Error bounds on the dipole moment μ_z of HAlO

HAlO is linear, in the order H–Al–O along z. It has Al–H = 1.57 Å and Al–O = 1.60 Å. Ĥ is the Coulomb Hamiltonian of 10 electrons (12 more are frozen) in 9 orbitals: 5σ² 6σ² 7σ² 2π⁴ of Hartree–Fock (RHF) in cc-pVDZ, and the 4 virtual combinations closest to the STO-3G space. Its rounded integrals define a finite-basis problem, not the continuum one. Energies are in mEh, with totals counted from E(RHF) = −317.315 Eh. The Fock levels are 5σ −1162 (85% on O), 6σ −565 (51% on H), 7σ −445 (75% on O), 2π −397 (86% on O), 3π 228 (86% on Al), 8σ 230 (58% on Al) and 9σ 725 (68% on Al). Percentages are uncertified weights of orbitals on atoms and, below, of vectors in excitations i → a of the RHF determinant (only the largest are listed).

ψ is the lowest of 1436 ¹A₁ states (in C₂v), and A is the dipole moment μ_z, Σqz over all charges q, about the centre of nuclear charge (in D). Operators are projected on these states. Atomic orbitals are the valence STO-3G functions, projected on the active orbitals and Löwdin-orthogonalized. Enclose ⟨A⟩ in ψ from the means E, a and standard deviations σ, Δ of Ĥ, A in trial states φ: the normalized Møller–Plesset wavefunctions through a given order. A sharp floor under the second level may be used. Bounds are rounded outwards. Widths are taken from the printed bounds; other table entries, intermediate steps and diagnostics use unrounded values.

As an exception, ratios quoted in the text come from the printed numbers. Bounds on sin θ are rounded up, and the worst-case cos θ down.

The one-electron matrix of A has the rounded eigenvalues −7.03, −5.02 (×2), −3.83, −0.13, 2.21 (×2), 5.54, 10.47, and the frozen electrons add 14.05. Filling the unrounded ones from either end with 5 pairs gives A₋ = −28 ≤ A ≤ A₊ = 54.7. Shell by shell, RHF gives 14.048 (frozen electrons) − 2×4.604 (5σ) + 2×6.968 (6σ) − 2×3.430 (7σ) − 4×4.338 (2π) ≈ −5.4. The determinant's Δ² = 4×2.11² (2π → 3π) + 2×2.95² (7σ → 8σ) + 2×1.66² (6σ → 8σ) + 2×0.914² (6σ → 9σ) + 2×0.561² (7σ → 9σ) + … ≈ 6.58², and its σ² = 337² is 21% 2π² → 3π², 16% 7σ 2π → 3π 8σ and 12% 7σ 2π → 3π 9σ. The second ¹A₁ level (89% 2π → 3π), rounded down, is β = 189. A verified Cholesky factorization of Ĥ − β plus a rank-one term proves that only ψ lies below it (this step needs the whole matrix, and is not timed below).

Write ψ = φ cos θ + χ sin θ, with χ ⊥ φ. Any admixture of levels above β adds to the spread of φ's energy, so (Temple, Eckart) tan θ ≤ σ/(β − E), which for order 1 is 198.0/(189 + 67.5): at worst, sin θ = 0.611 and cos θ = 0.7916. If B ⪰ 0 has mean b in φ, Cauchy–Schwarz gives ⟨B⟩ ≥ ⟨ψ|B|φ⟩²/b ≥ (b cos θ − Δ sin θ)²/b for a positive bracket (Weinhold). Here a = −5.08 and Δ = 5.894. For B = A + 28 the bracket is 22.92×0.7916 − 5.894×0.611 = 14.54, so ⟨A⟩ ≥ −28 + 14.54²/22.92 ≈ −18.8. For B = 54.7 − A the bracket is 59.78×0.7916 − 5.894×0.611 = 43.72, so ⟨A⟩ ≤ 54.7 − 43.72²/59.78 ≈ 22.8.

The same steps for each trial state, with the milliseconds taken to find it, give:
φ | dimension | ms | E | σ | a | Δ | sin θ ≤ | lower | upper
RHF | 1 | <0.1 | 0.0 | 337 | −5.43 | 6.58 | 0.873 | −26.8 | 45.4
order 1 | 78 | 2 | −67.5 | 198 | −5.08 | 5.89 | 0.611 | −18.8 | 22.8
order 2 | 751 | 3 | −74.9 | 203 | −4.31 | 5.95 | 0.611 | −18.4 | 23.3
order 3 | 1380 | 5 | −72.3 | 257 | −4.51 | 5.86 | 0.702 | −21.2 | 30.2
order 4 | 1436 | 7 | −63.5 | 350 | −4.12 | 6.13 | 0.811 | −24.6 | 40.0
order 6 | 1436 | 10 | −5.9 | 717 | −3.70 | 7.17 | 0.965 | A₋ | 53.5
order 8 | 1436 | 14 | 263.6 | 1570 | −1.918 | 10.7 | no bound, as E > β | – | –

Order 3 has a higher energy than order 2 and a weaker bound on θ. Every interval contains the RHF value, −5.43, so the direction of the correlation shift is not decided. The sign of ⟨A⟩ is left open. The width at order 1 is 42 times 0.989, the distance from RHF's −5.434 to the uncertified true −4.445.

Diagonalization (uncertified) gives E₀ = −86.01 and ⟨A⟩ = −4.445, and locates the slack. For some of the trial states, the table compares the bound on sin θ that an exact E₀ would allow with the true value, and then shows what the error χ is made of and how much it changes ⟨A⟩:
φ | E − E₀ | Eckart's √((E − E₀)/(β − E₀)) | true sin θ | χ | unsigned cosine of χ and (A − a)φ | linear term, sin 2θ ⟨χ, Aφ⟩ | ⟨A⟩ − a
order 1 | 18 | 0.26 | 0.14 | 53% singles | 0.36 | 0.58 | 0.63
order 2 | 11 | 0.21 | 0.072 | 60% doubles | 0.24 | −0.20 | −0.13
order 3 | 14 | 0.23 | 0.065 | 31% singles | 0.036 | −0.027 | 0.064

At order 2, the bound on sin θ is 8.5 times the truth: it allows for an error only 275 above E₀, while the root-mean-square excitation is 2830. For order 2, (A − a)φ is 91% singles and χ mainly doubles, and taking the two as parallel overstates the linear term 4.2-fold.

With order 1's sin θ ≤ 0.611, other observables are bounded too:
observable | range | RHF | a | Δ | lower | upper
local spin of Al, S² of the electrons in its valence atomic orbitals | [0, 6] | 1.06 | 1.21 | 1.06 | 0.07 | 3.94
spatial extent, Σr² over the 10 active electrons, about the centre of nuclear charge (in a₀²) | [55, 101.5] | 79.9 | 79.9 | 7.17 | 64.4 | 94.1

Varying Al–O, with new orbitals, order 1 gives:
Al–O | β − E | σ | sin θ ≤ | range | a | Δ | lower | upper
1.40 Å | 325 | 170 | 0.464 | [−26, 49.8] | −4.6 | 5.38 | −13.4 | 11.5
1.60 Å | 257 | 198 | 0.611 | [−28, 54.7] | −5.1 | 5.89 | −18.8 | 22.8
1.90 Å | 174 | 207 | 0.766 | [−31.2, 62.5] | −5.6 | 6.61 | −26.2 | 40.5
2.20 Å | 114 | 122 | 0.732 | [−35, 71] | −5 | 6.94 | −28 | 43
2.60 Å | 69 | 90.5 | 0.795 | [−40, 82] | −4 | 7.12 | −33 | 57